Which solvable potential comes closest to a Coulomb potential with an exponential core in five dimensions?

In the continuum in five dimensions, H = −½∇² + V(r) in atomic units, with V(r) = −1/r + 10e^(−0.5r). With n radial nodes, bound the levels (n = 0, ℓ = 0), (n = 0, ℓ = 1), (n = 0, ℓ = 2) and (n = 1, ℓ = 1) by pointwise comparison with solvable potentials. Errors, in brackets, are relative to the binding energy.

Bounds are rounded outwards (lower ones down, upper ones up). Errors and the gap come from the printed numbers.

Let U be V plus the centrifugal term. If U − W ≥ c everywhere, min–max puts each level above c plus W's level, and U − W ≤ c puts it below. Each c is proved in interval arithmetic, for rounded parameters. Only some of the forms tried are listed. On each side the last is the best, leaving aside any that barely improves on a simpler one. Errors are measured from the middle of the node count's interval.

For n = 0, ℓ = 0, U = −1/r + 10e^(−0.5r) + 1/r², and a validated node count gives −0.040794 < E < −0.040793.
- The Kratzer form, W = ½[s(s − 1)/r² − b/r], has the level ½[−b²/(2n + 2s)²]. With s = 1.99 and b = 0.538: W = 0.98505/r² − 0.269/r and U − W ≥ −0.04325, tightest at r ≈ 15. Adding ½[−(0.538/3.98)²] ≈ −0.00914 gives E ≥ −0.0524 (28%).
- The Morse form, W = ½[α²b²(e^(−2α(r − s)) − 2e^(−α(r − s)))], has the level ½[−α²(b − n − ½)²] if b > n + ½, on the whole line, which only lowers it. With α = 0.18, s = 14.2 and b = 1.24: W = 0.02490912[e^(−0.36(r − 14.2)) − 2e^(−0.18(r − 14.2))] and U − W ≥ −0.032599, tightest at r ≈ 12 and 20. Adding ½[−(0.18·0.74)²] ≈ −0.0088711 gives E ≥ −0.04148 (1.7%).
- Kratzer, with s = 9.44 and b = 10.3: W = 39.8368/r² − 5.15/r and U − W ≤ 0.11194, tightest at r ≈ 18. Adding ½[−(10.3/18.88)²] ≈ −0.14881 gives E ≤ −0.0368 (9.8%).
- The Eckart form, W = ½[s(s − 1)α²/sinh²(αr) − bα coth(αr)], has the level ½[−b²/(2n + 2s)² − α²(n + s)²] if b > 2α(n + s)². With α = 0.039, s = 10.1 and b = 13.7: W = 0.069897555/sinh²(0.039r) − 0.26715 coth(0.039r) and U − W ≤ 0.26937, tightest at r ≈ 6.4 and 17. Adding ½[−(13.7/20.2)² − 0.3939²] ≈ −0.307568 gives E ≤ −0.0381 (6.6%).
The gap is 8.3%. This is how far the two best curves lie from U:
r | 11 | 14 | 18 | 24 | 30
probability inside r | 3% | 16% | 48% | 86% | 98%
Morse, below | 0.00062 | 0.00027 | 0.00016 | 0.00054 | 0.00319
Eckart, above | 0.00801 | 0.00210 | 0.00016 | 0.00503 | 0.01047

For n = 0, ℓ = 1, U = −1/r + 10e^(−0.5r) + 3/r², and a validated node count gives −0.034368 < E < −0.034367.
- Kratzer, with s = 2.99 and b = 1.11: W = 2.97505/r² − 0.555/r and U − W ≥ −0.02437, tightest at r ≈ 16. Adding ½[−(1.11/5.98)²] ≈ −0.01723 gives E ≥ −0.0416 (21%).
- Morse, with α = 0.17, s = 15.2 and b = 1.15: W = 0.019110125[e^(−0.34(r − 15.2)) − 2e^(−0.17(r − 15.2))] and U − W ≥ −0.028961, tightest at r ≈ 13 and 22. Adding ½[−(0.17·0.65)²] ≈ −0.006105 gives E ≥ −0.03507 (2.0%).
- Kratzer, with s = 9.44 and b = 9.38: W = 39.8368/r² − 4.69/r and U − W ≤ 0.09295, tightest at r ≈ 19. Adding ½[−(9.38/18.88)²] ≈ −0.12342 gives E ≤ −0.0304 (12%).
- Eckart, with α = 0.037, s = 10.1 and b = 12.7: W = 0.062912395/sinh²(0.037r) − 0.23495 coth(0.037r) and U − W ≤ 0.23581, tightest at r ≈ 18. Adding ½[−(12.7/20.2)² − 0.3737²] ≈ −0.26747 gives E ≤ −0.0316 (8.1%).

For n = 0, ℓ = 2, U = −1/r + 10e^(−0.5r) + 6/r², and a validated node count gives −0.026617 < E < −0.026616.
- Kratzer, with s = 3.99 and b = 1.71: W = 5.96505/r² − 0.855/r and U − W ≥ −0.00679, tightest at r ≈ 19. Adding ½[−(1.71/7.98)²] ≈ −0.02296 gives E ≥ −0.0298 (12%).
- Morse, with α = 0.14, s = 17.3 and b = 1.2: W = 0.014112[e^(−0.28(r − 17.3)) − 2e^(−0.14(r − 17.3))] and U − W ≥ −0.022473, tightest at r ≈ 14 and 27. Adding ½[−(0.14·0.7)²] ≈ −0.004802 gives E ≥ −0.02728 (2.5%).
- Kratzer, with s = 9.38 and b = 7.72: W = 39.3022/r² − 3.86/r and U − W ≤ 0.0615, tightest at r ≈ 5.1 and 23. Adding ½[−(7.72/18.76)²] ≈ −0.08467 gives E ≤ −0.0231 (13%).
- Eckart, with α = 0.029, s = 9.83 and b = 9.93: W = 0.03649893745/sinh²(0.029r) − 0.143985 coth(0.029r) and U − W ≤ 0.14419, tightest at r ≈ 22 and ∞. Adding ½[−(9.93/19.66)² − 0.28507²] ≈ −0.168189 gives E ≤ −0.0239 (10%).

For n = 1, ℓ = 1, U = −1/r + 10e^(−0.5r) + 3/r², and a validated node count gives −0.02105 < E < −0.02104.
- Kratzer, with s = 2.99 and b = 1.69: W = 2.97505/r² − 0.845/r and U − W ≥ −0.00735, tightest at r ≈ 19. Adding ½[−(1.69/7.98)²] ≈ −0.02243 gives E ≥ −0.0298 (42%).
- Morse, with α = 0.11, s = 16.1 and b = 2.23: W = 0.030086045[e^(−0.22(r − 16.1)) − 2e^(−0.11(r − 16.1))] and U − W ≥ −0.01913, tightest at r ≈ 13 and 37. Adding ½[−(0.11·0.73)²] ≈ −0.00322 gives E ≥ −0.0224 (6.4%).
- Kratzer, with s = 8.39 and b = 5.15: W = 31.00105/r² − 2.575/r and U − W ≤ 0.02215, tightest at r ≈ 4.6 and 36. Adding ½[−(5.15/18.78)²] ≈ −0.03760 gives E ≤ −0.0154 (27%).
- Eckart, with α = 0.015, s = 8.66 and b = 6.27: W = 0.007462755/sinh²(0.015r) − 0.047025 coth(0.015r) and U − W ≤ 0.04706, tightest at r ≈ 31 and ∞. Adding ½[−(6.27/19.32)² − 0.1449²] ≈ −0.063159 gives E ≤ −0.0160 (24%).

By these comparisons, the step from (n = 0, ℓ = 2) up to (n = 1, ℓ = 1) is between 0.0015 and 0.0113, which proves their order.